Lehmann's bounds on four ¹A′ levels of BeH₂⁴⁺ (triangle with sides R and 3R/2 at 60°, R = 1.25 bohr)

Two electrons move in the continuum around fixed nuclei: H(1) is a distance R from Be and H(2) is 3R/2 from it, at an angle of 60°, where R = 1.25. In atomic units Ĥ = h₁ + h₂ + 1/r₁₂, with h = −∇²/2 − 1/r_H(1) − 4/r_Be − 1/r_H(2). Energies omit the nuclear repulsion, 4/1.25 + 1/1.654 + 4/1.875 ≈ 5.938. The point group is Cs, with H(1) at (0.93, 0, 0), Be at (−0.27, −0.37, 0) and H(2) at (0.15, 1.46, 0). In the sector ¹A′ (totally symmetric), the levels are E₀ ≤ E₁ ≤ …, with each multiplet counted once. Enclose the lowest few together.

Energy bounds are rounded outwards (lower ones and ρ down, upper ones up), and certified gaps are rounded up. Heights above E₀ and their percentages come from the printed bounds.

The states of h below −0.84 are counted by the eigenvalues above 1 of its Birman–Schwinger kernel. Expanding that in 1950 Sturmians, with a bound on the rest, shows that eigenvalue number 31 is at most 0.96, so there are only 30: 20×a′ + 10×a″. Gaussian orbitals |i⟩ approximate those, and 11×a′ + 4×a″ more allow for correlation. Bounds on their residuals prove h ≥ Σ eᵢ|i⟩⟨i| − 0.84(1 − P), where P projects on all 45. These are the main ones used below, with their radius about the centre of charge, their mean inverse distance from each kind of centre (which shows where they sit) and their e:

orbital | √⟨r²⟩ | ⟨1/r_H(1)⟩ | ⟨1/r_Be⟩ | ⟨1/r_H(2)⟩ | e
1a′ | 0.618 | 0.81 | 4.00 | 0.54 | −9.347
2a′ | 1.13 | 1.39 | 1.03 | 0.77 | −3.929
3a′ | 1.29 | 0.79 | 0.99 | 0.75 | −3.340
4a′ | 1.6 | 0.53 | 1.07 | 0.41 | −2.906
5a′ | 1.8 | 0.63 | 0.71 | 1.11 | −2.309
6a′ | 1.9 | 0.82 | 0.70 | 0.56 | −2.062
7a′ | 2.3 | 0.58 | 0.57 | 0.48 | −1.809

Without repulsion a configuration has its bare energy, the sum of its e. A state with an electron outside P is only known to lie above −9.347 − 0.84 = −10.187, a ceiling on every bound from these orbitals. Bazley's projection restores part of the repulsion: by Cauchy–Schwarz, 1/r₁₂ is at least the operator that is (Q r₁₂ Q)⁻¹ on a set Q of configurations and 0 elsewhere, so that replacement lowers every level.

Alone in Q, a configuration is lifted by 1/⟨r₁₂⟩, which is less than its true ⟨1/r₁₂⟩, while the others stay at their bare energies. The lowest few are:

sector | configuration | bare | ⟨r₁₂⟩ | bare + 1/⟨r₁₂⟩ | ⟨1/r₁₂⟩
¹A′ | (1a′)² | −9.347 − 9.347 = −18.694 | 0.5478 | −16.87 | 2.50
¹A′ | 1a′ 2a′ | −9.347 − 3.929 = −13.276 | 1.292 | −12.50 | 1.03
¹A′ | 1a′ 3a′ | −9.347 − 3.340 = −12.687 | 1.277 | −11.90 | 1.03
¹A′ | 1a′ 4a′ | −9.347 − 2.906 = −12.253 | 1.352 | −11.51 | 1.03
¹A′ | 1a′ 5a′ | −9.347 − 2.309 = −11.656 | 1.917 | −11.13 | 0.716
¹A′ | 1a′ 6a′ | −9.347 − 2.062 = −11.409 | 1.914 | −10.89 | 0.703
¹A′ | 1a′ 7a′ | −9.347 − 1.809 = −11.156 | 2.197 | −10.70 | 0.561

That projection supplies a ρ ≤ Eₙ. Take the lowest n Ritz functions ψ of K correlated Gaussians, with upper bounds λ and residuals r = (Ĥ − λ)ψ. If their matrix of (Ĥ − x)(Ĥ − ρ) has k negative eigenvalues, then at least k levels lie between x and ρ, so Eₙ₋ₖ > x. That is Lehmann's bound. Even with half its kinetic energy, h is certified to stay above −18.5. So with T the electrons' kinetic energy and any s > 0, Ĥ + c ≥ (T + s)/2 for c = 37 + s/2. Dividing the product by Ĥ + c gives a weighted bound, in which (ρ + c)μ takes the place of ‖r‖² when x is near λ, for a certified μ ≥ 2⟨r|(T + s)⁻¹|r⟩. For comparison, "one by one" estimates the gap from applying that to single functions from the top down, each taking as its ρ the better of the result for the level above and Bazley's bound on it.

¹A′ has 31·32/2 (a′⊗a′) + 14·15/2 (a″⊗a″) = 601 configurations. With Q made from the lowest orbitals:

orbitals | size of Q | E₀ ≥ | E₁ ≥ | E₂ ≥ | E₃ ≥ | E₄ ≥
1 | 1 | −16.869 | −13.276 | −12.687 | −12.253 | −11.656
2 | 3 | −16.842 | −12.687 | −12.482 | −12.253 | −11.656
3 | 6 | −16.840 | −12.480 | −12.253 | −11.899 | −11.656
4 | 7 | −16.838 | −12.479 | −12.253 | −11.899 | −11.656
6 | 16 | −16.800 | −12.464 | −11.890 | −11.480 | −11.409
9 | 31 | −16.792 | −12.443 | −11.886 | −11.477 | −11.125
13 | 55 | −16.789 | −12.438 | −11.864 | −11.475 | −11.070
30 | 265 | −16.771 | −12.428 | −11.855 | −11.441 | −11.049
37 | 403 | −16.725 | −12.401 | −11.835 | −11.415 | −11.016
45 | 601 | −16.505 | −12.357 | −11.803 | −11.358 | −10.986

Take n = 4, ρ = −10.986, s = 10 and c = 42. In brackets is each Ritz value's gap to its weighted lower bound, with both rounded outwards:

K | λ₀ | λ₁ | λ₂ | λ₃ | seconds
8 | −16.035 (24.592) | −11.925 (17.115) | −11.401 (12.739) | −11.012 (8.370) | 0.2
16 | −16.291 (7.213) | −12.200 (5.832) | −11.638 (5.331) | −11.220 (5.019) | 0.5
32 | −16.331 (0.159) | −12.293 (2.502) | −11.732 (1.972) | −11.308 (2.041) | 1.0
64 | −16.340 (0.023) | −12.318 (0.261) | −11.773 (0.498) | −11.322 (0.670) | 2.8
128 | −16.3415 (0.0039) | −12.322 (0.042) | −11.779 (0.076) | −11.326 (0.121) | 8.3
256 | −16.34174 (0.00062) | −12.3236 (0.0050) | −11.779 (0.014) | −11.327 (0.020) | 30

At K = 256, the certified gaps compare with the estimates from the matrix's diagonal alone:

level | ‖r‖²/(ρ − λ) | unweighted gap | μ(ρ + c)/(ρ − λ) | weighted gap | one by one
E₀ | 4.09/5.35574 ≈ 0.76 | 5.5 | 0.000106·31.014/5.35574 ≈ 0.00061 | 0.00062 | 0.00078
E₁ | 3.46/1.3376 ≈ 2.6 | 4.8 | 0.000210·31.014/1.3376 ≈ 0.0049 | 0.0050 | 0.012
E₂ | 3.61/0.793 ≈ 4.6 | 4.6 | 0.000308·31.014/0.793 ≈ 0.012 | 0.014 | 0.022
E₃ | 3.57/0.341 ≈ 10 | 3.6 | 0.000208·31.014/0.341 ≈ 0.019 | 0.020 | 0.019

Unweighted, λ − ‖r‖²/(ρ − λ) is lower for the top function (about −21.33) than for the first (−17.10), and counting down from ρ gives the lowest bound to E₀.

level | leading configurations (uncertified) | best enclosure | height above E₀
E₀ | (1a′)² 98% | [−16.34236, −16.34174] | —
E₁ | 1a′ 2a′ 94% | [−12.3286, −12.3236] | [4.01314, 4.01876] (±0.070%)
E₂ | 1a′ 3a′ 91% | [−11.793, −11.779] | [4.54874, 4.56336] (±0.16%)
E₃ | 1a′ 4a′ 91% | [−11.347, −11.327] | [4.99474, 5.01536] (±0.21%)